Lehmann's bounds on three ¹Σg⁺ levels of He₂H₂⁴⁺ (line, R = 1.5 bohr)

Two electrons move in the continuum around fixed nuclei: He(1), H(1), H(2) and He(2) lie on a line in that order, with spacing R, where R = 1.5. In atomic units Ĥ = h₁ + h₂ + 1/r₁₂, with h = −∇²/2 − 2/r_He(1) − 1/r_H(1) − 1/r_H(2) − 2/r_He(2). Energies omit the nuclear repulsion, 1/1.5 + 2·2/1.5 + 2·2/3 + 4/4.5 ≈ 5.556. The point group is D∞h, of whose rotations about the z axis only multiples of 45° are used to sort the states. In the sector ¹Σg⁺ (totally symmetric), the levels are E₀ ≤ E₁ ≤ …, with each multiplet counted once. Enclose the lowest few together.

Energy bounds are rounded outwards (lower ones and ρ down, upper ones up), and certified gaps are rounded up. Heights above E₀ and their percentages come from the printed bounds.

The states of h below −0.86 are counted by the eigenvalues above 1 of its Birman–Schwinger kernel. Expanding that in 2024 Sturmians, with a bound on the rest, shows that eigenvalue number 27 is at most 0.993, so there are only 26: 6×σg + 4×σu + 3×πu + 2×πg + δg + δu + φu. Gaussian orbitals |i⟩ approximate those, and 2×σu + 2×πu + 3×σg + πg more allow for correlation. Bounds on their residuals prove h ≥ Σ eᵢ|i⟩⟨i| − 0.86(1 − P), where P projects on all 37. These are the main ones used below, with their radius about the centre of charge, their mean inverse distance from each kind of centre (which shows where they sit) and their e:

orbital | √⟨r²⟩ | ⟨1/r_He(1)⟩ | ⟨1/r_H(1)⟩ | e
1σg | 2.08 | 0.98 | 0.66 | −3.565
1σu | 2.23 | 1.08 | 0.58 | −3.505
2σg | 1.64 | 0.66 | 0.93 | −2.804
2σu | 1.92 | 0.63 | 0.89 | −2.063
3σg | 3.0 | 0.36 | 0.44 | −1.582
3σu | 3.5 | 0.42 | 0.33 | −1.424

Without repulsion a configuration has its bare energy, the sum of its e. A state with an electron outside P is only known to lie above −3.565 − 0.86 = −4.425, a ceiling on every bound from these orbitals. Bazley's projection restores part of the repulsion: by Cauchy–Schwarz, 1/r₁₂ is at least the operator that is (Q r₁₂ Q)⁻¹ on a set Q of configurations and 0 elsewhere, so that replacement lowers every level.

Alone in Q, a configuration is lifted by 1/⟨r₁₂⟩, which is less than its true ⟨1/r₁₂⟩, while the others stay at their bare energies. The lowest few are:

sector | configuration | bare | ⟨r₁₂⟩ | bare + 1/⟨r₁₂⟩ | ⟨1/r₁₂⟩
¹Σg⁺ | (1σg)² | −3.565 − 3.565 = −7.130 | 2.539 | −6.74 | 0.679
¹Σg⁺ | (1σu)² | −3.505 − 3.505 = −7.010 | 2.661 | −6.63 | 0.732
¹Σg⁺ | 1σg 2σg | −3.565 − 2.804 = −6.369 | 2.241 | −5.92 | 0.722
¹Σg⁺ | (2σg)² | −2.804 − 2.804 = −5.608 | 2.037 | −5.12 | 0.707
¹Σg⁺ | 1σu 2σu | −3.505 − 2.063 = −5.568 | 2.511 | −5.17 | 0.658
¹Σg⁺ | 1σg 3σg | −3.565 − 1.582 = −5.147 | 3.361 | −4.85 | 0.385
¹Σg⁺ | 1σu 3σu | −3.505 − 1.424 = −4.929 | 3.789 | −4.67 | 0.394

That projection supplies a ρ ≤ Eₙ. Take the lowest n Ritz functions ψ of K correlated Gaussians, with upper bounds λ and residuals r = (Ĥ − λ)ψ. If their matrix of (Ĥ − x)(Ĥ − ρ) has k negative eigenvalues, then at least k levels lie between x and ρ, so Eₙ₋ₖ > x. That is Lehmann's bound. Even with half its kinetic energy, h is certified to stay above −6.8. So with T the electrons' kinetic energy and any s > 0, Ĥ + c ≥ (T + s)/2 for c = 13.6 + s/2. Dividing the product by Ĥ + c gives a weighted bound, in which (ρ + c)μ takes the place of ‖r‖² when x is near λ, for a certified μ ≥ 2⟨r|(T + s)⁻¹|r⟩. For comparison, "one by one" estimates the gap from applying that to single functions from the top down, each taking as its ρ the better of the result for the level above and Bazley's bound on it.

¹Σg⁺ has 9·10/2 (σg⊗σg) + 6·7/2 (σu⊗σu) + 5·6/2 (πu⊗πu) + 3·4/2 (πg⊗πg) + 1·2/2 (δg⊗δg) + 1·2/2 (δu⊗δu) + 1·2/2 (φu⊗φu) = 90 configurations. With Q made from the lowest orbitals:

orbitals | size of Q | E₀ ≥ | E₁ ≥ | E₂ ≥ | E₃ ≥
1 | 1 | −7.010 | −6.737 | −6.369 | −5.608
2 | 2 | −6.823 | −6.369 | −6.247 | −5.608
3 | 4 | −6.816 | −6.245 | −5.803 | −5.568
4 | 6 | −6.815 | −6.240 | −5.778 | −5.147
8 | 8 | −6.815 | −6.235 | −5.777 | −5.147
11 | 18 | −6.814 | −6.221 | −5.765 | −5.062
18 | 28 | −6.814 | −6.219 | −5.762 | −5.054
26 | 43 | −6.814 | −6.215 | −5.760 | −5.044
32 | 62 | −6.813 | −6.200 | −5.747 | −5.034
37 | 90 | −6.813 | −6.182 | −5.732 | −5.016

Take n = 3, ρ = −5.016, s = 5 and c = 16.1. In brackets is each Ritz value's gap to its weighted lower bound, with both rounded outwards:

K | λ₀ | λ₁ | λ₂ | seconds
6 | −6.707 (2.068) | −5.984 (1.806) | −5.518 (2.169) | 0.4
12 | −6.774 (0.340) | −6.099 (0.872) | −5.629 (1.154) | 0.8
24 | −6.800 (0.098) | −6.131 (0.218) | −5.670 (0.405) | 1.6
48 | −6.8070 (0.0173) | −6.141 (0.036) | −5.681 (0.076) | 4.0
96 | −6.8082 (0.0021) | −6.1425 (0.0045) | −5.6839 (0.0089) | 15
192 | −6.80833 (0.00017) | −6.14271 (0.00046) | −5.68414 (0.00092) | 57

At K = 192, the certified gaps compare with the estimates from the matrix's diagonal alone:

level | ‖r‖²/(ρ − λ) | unweighted gap | μ(ρ + c)/(ρ − λ) | weighted gap | one by one
E₀ | 0.284/1.79233 ≈ 0.16 | 0.17 | 2.67×10⁻⁵·11.084/1.79233 ≈ 0.00017 | 0.00017 | 0.00040
E₁ | 0.220/1.12671 ≈ 0.20 | 0.20 | 4.57×10⁻⁵·11.084/1.12671 ≈ 0.00045 | 0.00046 | 0.0010
E₂ | 0.248/0.66814 ≈ 0.37 | 0.37 | 5.51×10⁻⁵·11.084/0.66814 ≈ 0.00091 | 0.00092 | 0.00091

level | leading configurations (uncertified) | best enclosure | height above E₀
E₀ | (1σg)² 57%, (1σu)² 41% | [−6.80850, −6.80833] | —
E₁ | (1σu)² 40%, (1σg)² 34% | [−6.14317, −6.14271] | [0.66516, 0.66579] (±0.047%)
E₂ | 1σg 2σg 64%, (1σu)² 14% | [−5.68506, −5.68414] | [1.12327, 1.12436] (±0.048%)